Pairing of 22 active neutrons in the orbits above ²⁰⁸Pb: quasi-spin bounds

Above a frozen core, the model keeps six levels (g9/2, i11/2, j15/2, d5/2, s1/2, g7/2) at ε = 0, 0.8, 1.4, 1.6, 2, 2.5 MeV, with room for Ω = 5, 6, 8, 3, 1, 4 time-reversed pairs. All 22 neutrons are paired (seniority 0). With p_j pairs in level j, and S₊ = Σ S_j₊ creating a pair in any state,
H = 1.6 p₂ + 2.8 p₃ + 3.2 p₄ + 4 p₅ + 5 p₆ − G S₊S₋, G = 0.1 MeV.
Bound the lowest energy E in this sector.

Bounds are rounded outwards (lower ones down, upper ones up), and the terms that go into them to the safe side. Gaps come from the printed numbers, unless stated otherwise.

The levels are quasi-spins 5/2, 3, 4, 3/2, 1/2, 2, with S_j₊S_j₋ = p_j(Ω_j − p_j + 1). The Fermi sea p = (5, 6, 0, 0, 0, 0) gives E ≤ 9.6 − 0.1·(5·1 + 6·1) = 8.5. The total quasi-spin is ≤ 27/2, so its Casimir gives S₊S₋ ≤ 11·17 = 187 and E ≥ 9.6 − 0.1·187 = −9.1. The state φ that attains 187 fills each level to 11/27, and has energy (11/27)·65.6 − 18.7 ≤ 8.03.

Schur complement. The state φ draws 11 of 27 places without replacement, so its energy variance is (11·16/26)·[224.8/27 − (65.6/27)²] ≤ 16.401. Orthogonal to φ the quasi-spin is ≤ 25/2, so S₊S₋ ≤ 10·16 and H ≥ 9.6 − 0.1·160 = −6.4. With φ's energy rounded down, the lower root of (8.025 − E)(−6.4 − E) = 16.401 gives E ≥ −7.46.

Cauchy–Schwarz. With weights w = 0.2, 0.25, 0.28, 0.12, 0.04, 0.11 of sum 1, S₊S₋ ≤ Σ S_j₊S_j₋/w_j, so H ≥ Σ f_j(p_j) with convex f_j:
f₁ = −(0.1/0.2) p(6 − p), increments −2.50, −1.50, −0.50, 0.50, 1.50
f₂ = 1.6 p − (0.1/0.25) p(7 − p), increments −0.80, 0, 0.80, 1.60, 2.40, 3.20
f₃ = 2.8 p − (0.1/0.28) p(9 − p), increments −0.06, 0.66, 1.37, 2.09, 2.80, 3.51, 4.23, 4.94
f₄ = 3.2 p − (0.1/0.12) p(4 − p), increments 0.70, 2.37, 4.03
f₅ = 4 p − (0.1/0.04) p(2 − p), increments 1.50
f₆ = 5 p − (0.1/0.11) p(5 − p), increments 1.36, 3.18, 5.00, 6.82
The 11 smallest increments end at 1.36 (next: 1.37) and give p = (4, 3, 2, 1, 0, 1), so E ≥ −4 + 0 + 0.6 + 0.7 + 0 + 1.363 ≥ −1.34.

Two-level pieces. Write H as a sum of five pieces, each with one step of the spectrum and a share of G, so that E is at least the sum of their minima. With q pairs above level k, a piece is tridiagonal in q, for two quasi-spins that Perron–Frobenius makes maximal.
k | piece | quasi-spins | q | lowest ≥
1 | 1.6 q − 0.037 S₊S₋ | 5/2, 11 | 6 to 11 | 5.022
2 | 1.2 q − 0.045 S₊S₋ | 11/2, 8 | 0 to 11 | −2.585
3 | 0.4 q − 0.01 S₊S₋ | 19/2, 4 | 0 to 8 | −1.219
4 | 0.8 q − 0.007 S₊S₋ | 11, 5/2 | 0 to 5 | −0.966
5 | 1 q − 0.001 S₊S₋ | 23/2, 2 | 0 to 4 | −0.144
Piece 1 has diagonal (5.641, 6.76, 8.027, 9.442, 11.005, 12.716) and off-diagonal −0.037·(√560, √960, √1134, √1040, √660). Shifted by −5.022, its pivots are 0.619, 0.499, 0.374, 0.267, 0.651, 6.3 > 0.
Piece 4 has diagonal (−0.924, −0.145, 0.662, 1.497, 2.36, 3.251) and off-diagonal −0.007·(√660, √1040, √1134, √960, √560). Shifted by 0.966, its pivots are 0.0420, 0.0510, 0.629, 2.37, 3.31, 4.2 > 0.
Piece 5 has diagonal (−0.143, 0.856, 1.859, 2.866, 3.877) and off-diagonal −0.001·(√572, √840, √810, √512). Shifted by 0.144, its pivots are 0.00100, 0.428, 2.00, 3.01, 4.0 > 0.
Summing all five, E ≥ 0.10.

Barta. No off-diagonal element of H is positive, so E is at least the least local energy Hψ/ψ of any ψ > 0. With the amplitude Π x_j^p_j on each placement of the 11 pairs, Hψ/ψ = Σ 2ε_j p_j − G[11 + (Σ p_j/x_j)(Σ (Ω_j − p_j) x_j)]. For x = 1, 0.692, 0.395, 0.356, 0.294, 0.243, the five lowest of the 1,197 fillings p and the highest are
(0, 0, 3, 3, 1, 4): 42 − 0.1·(11 + 35.885·11.127) ≥ 0.97
(5, 6, 0, 0, 0, 0): 9.6 − 0.1·(11 + 13.671·5.494) ≥ 0.98
(5, 0, 6, 0, 0, 0): 16.8 − 0.1·(11 + 20.19·7.276) ≥ 1.00
(0, 0, 7, 3, 1, 0): 33.2 − 0.1·(11 + 29.55·10.519) ≥ 1.01
(0, 0, 4, 2, 1, 4): 41.6 − 0.1·(11 + 35.607·11.088) ≥ 1.01
(1, 6, 0, 0, 0, 4): 29.6 − 0.1·(11 + 26.132·8.522) ≥ 6.23
So E ≥ 0.97.

The projected BCS state (S₁₊ + 0.54 S₂₊ + 0.32 S₃₊ + 0.28 S₄₊ + 0.21 S₅₊ + 0.16 S₆₊)¹¹|0⟩/11! has a squared norm of about 0.837, the t¹¹ coefficient of (1 + t)⁵ (1 + 0.2916 t)⁶ (1 + 0.1024 t)⁸ (1 + 0.0784 t)³ (1 + 0.0441 t) (1 + 0.0256 t)⁴. It has ⟨p⟩ ≈ 4.09, 3.33, 2.35, 0.718, 0.148, 0.363 and, from unrounded values, Σ 2ε_j⟨p_j⟩ ≤ 16.60603 and ⟨S₊S₋⟩ ≥ 141.0117, so E ≤ 16.60603 − 0.1·141.0117 ≤ 2.5049. Barta's least and greatest local energies Hψ/ψ for a converged ψ > 0 (1,197 components, 50 ms) give 2.4955 ≤ E ≤ 2.4956, with ⟨p⟩ ≈ 4.10, 3.33, 2.36, 0.699, 0.149, 0.364. That upper bound is a gain of 6.0044 MeV on the sea, of which this projected state misses 0.15%.

The column G = 0.1 gives the gap from each lower bound above to 2.4956, as a share of that gain. The other two use their own gains, and retuned, unrounded bounds.
method | G = 0.025 | G = 0.1 | G = 0.4 | time
Casimir | 5164% | 193% | 29% | <1 ms
Schur | 5484% | 166% | 12% | <1 ms
Cauchy–Schwarz | 531% | 64% | 33% | 0.1 s
two-level pieces | 180% | 40% | 2.0% | 0.1 s
Barta | 524% | 25% | 1.2% | 50 ms